Two qubits with YY coupling, and one mode with anisotropic coupling

With Pauli matrices X, Y, Z and an untruncated oscillator a, in units of a's quantum,
H = 0.25(Z₁ + Z₂) + 0.25Y₁Y₂ + a†a + [(0.6(X₁ + X₂) − 0.3i(Y₁ + Y₂))a† + h.c.].
Bound the ground energy E from below, by sums of squares and by constraints on the ground state's moments.

Bounds are rounded outwards (lower ones down, upper ones up). Gaps and percentages come from the printed numbers, unless stated otherwise.

H is real and commutes with Z₁Z₂(−1)^(a†a) and the relabelling (2 → 1, 1 → 2). A Ritz state with up to 12 quanta gives E ≤ −1.537076, which is S ≈ 0.978 below the uncoupled level at −0.559. Dropping the square A†A with A = 0.6(X₁ + X₂) − 0.3i(Y₁ + Y₂) + a leaves −0.9 − 0.11(Z₁ + Z₂) − 0.72X₁X₂ + 0.07Y₁Y₂, so E ≥ −1.7201, a gap of 0.19 S.

Any other squares A†A may be dropped too, if what remains acts on the qubits alone. Letting A combine a, a† and qubit operators of the same symmetry gives −1.5798, closing 77% of that gap. Further terms in A, the best pair first, with the runners-up in brackets:
Y₁Y₂a and Y₁Y₂a†: −1.5757, 79% closed (in their place, the pair with X₁X₂a would reach about −1.5765 and that with Z₁Z₂a −1.5772).
X₁X₂a and X₁X₂a†: −1.5727, 81% closed (in their place, the pair with Z₁Z₂a would reach about −1.5727 and that with (Z₁a + Z₂a) −1.5757).
(Z₁a + Z₂a) and (Z₁a† + Z₂a†): −1.5386, 99% closed (in their place, the pair with (i(X₁Y₂a + Y₁X₂a)) would reach about −1.5386 and that with Z₁Z₂a −1.5727).

Pruned and rounded, such a certificate is H = R + Σ Qᵢⱼvᵢ†vⱼ, with Q positive semidefinite and given by its lower triangle:
v = (X₁ + X₂, i(Y₁ + Y₂), X₁Z₂ + Z₁X₂, i(Y₁Z₂ + Z₁Y₂), a, a†),
Q = [0.362; −0.09, 0.147; −0.006, −0.104, 0.092; 0.024, 0.019, −0.022, 0.008; 0.563, −0.231, 0.068, 0.018, 0.946; 0.037, 0.069, −0.068, 0.018, 0, 0.054].
Expanding reproduces H's terms with oscillators, here up to adjoints and relabelling:
X₁a: 0.563 + 0.037 = 0.6
iY₁a: 0.231 + 0.069 = 0.3
a†a: 0.946 + 0.054 = 1
X₁Z₂a: 0.068 − 0.068 = 0
iY₁Z₂a: −0.018 + 0.018 = 0
What remains is R = −1.272 − 0.324(X₁X₂ + Y₁Y₂) − 0.32Z₁Z₂, whose lowest eigenvalue gives E ≥ −1.6. This short version closes 66% of the first gap.

Allowing every A that is linear in the oscillator is the same as minimizing ⟨H⟩ over moments of degree 2 with all ⟨A†A⟩ ≥ 0, and gives −1.5386. An eigenstate also has ⟨[H, O]⟩ = 0, which that optimum violates. Of the most violated cases, these four gain most, with shares from unrounded bounds:
[H, X₁a] = −0.6 − 0.3Z₁ − 0.6X₁X₂ + 0.3iX₁Y₂ − X₁a + 0.5iY₁a − 0.5iZ₁Y₂a + 0.6(Z₁a² − Z₁a†a) has the mean 0.011. Imposed alone, it closes 2.3% of what is left.
[H, iY₁Z₂a] = −0.3Z₂ + 0.3iY₁X₂ + 0.6(Y₁Y₂ − Z₁Z₂) − 0.5X₂a + 0.5X₁Z₂a − iY₁Z₂a − 0.6i(Y₁X₂a² − Y₁X₂a†a) + 1.2(Y₁Y₂a² + Y₁Y₂a†a − Z₁Z₂a² − Z₁Z₂a†a) has the mean 0.011. Imposed alone, it closes under 1% of what is left.
[H, X₁Z₂a] = −0.6Z₂ + 0.3(X₁X₂ − Z₁Z₂) − 0.6iX₁Y₂ − X₁Z₂a + 0.5iY₁Z₂a − 0.6(X₁X₂a² − X₁X₂a†a − Z₁Z₂a² + Z₁Z₂a†a) − 1.2i(X₁Y₂a² + X₁Y₂a†a) has the mean −0.0041. Imposed alone, it closes under 1% of what is left.
[H, iY₁a] = −0.3 − 0.6Z₁ − 0.6iY₁X₂ − 0.3Y₁Y₂ + 0.5X₁a − iY₁a − 1.2(Z₁a² + Z₁a†a) has the mean −0.0041. Imposed alone, it closes under 1% of what is left.
A ground state has ⟨O†[H, O]⟩ ≥ 0 as well, since O cannot lower its energy. One case limits the fourth moment:
O = a²: ⟨1.2(X₁a†²a + X₂a†²a) − 0.6i(Y₁a†²a + Y₂a†²a) + 2a†²a²⟩ ≤ 0.

In the table O runs over the products whose commutator fits the degree, and ⟨Oᵢ†[H, Oⱼ]⟩ is a positive matrix.
constraints | moments | lower bound | gap/S | time
degree 2: squares | 19 | −1.5386 | 0.0016 | 10 ms
and [H, O] | 19 | −1.5385 | 0.0015 | 20 ms
and O†[H, O] | 19 | −1.5385 | 0.0015 | 40 ms
degree 4: squares alone | 44 | −1.5386 | 0.0016 | 40 ms
and O†[H, O] for O = a² | 44 | −1.53765 | 5.9e-4 | 30 ms
and [H, O] | 44 | −1.53724 | 1.7e-4 | 30 ms
and O†[H, O] | 44 | −1.537121* | 4.6e-5 | 80 ms
*Proved, but the solver was too inaccurate to tell whether these constraints give more.
Squares of degree 4 alone gain nothing, as their quartic terms cannot cancel. The solver's residuals are bounded with the ground state's ‖aᵏψ‖ ≤ 1.8ᵏ, which follows from taking those powers for O. Maximizing ⟨H⟩ under the last row's constraints gives E ≤ −1.525 with no trial state.

With ⟨H⟩ held below the Ritz bound, the sixth row encloses these moments of the equal mixture of ground states:
moment | first row's optimum (uncertified) | proved
⟨Z₁⟩ | −0.083 | [−0.087, −0.083]
⟨Y₁Y₂⟩ | −0.099 | [−0.114, −0.109]
⟨X₁a⟩ | −1.122 | [−1.122, −1.119]
⟨iY₁a⟩ | −0.095 | [−0.090, −0.087]
⟨a²⟩ | 1.289 | [1.289, 1.294]
⟨a†a⟩ | 1.334 | [1.326, 1.331]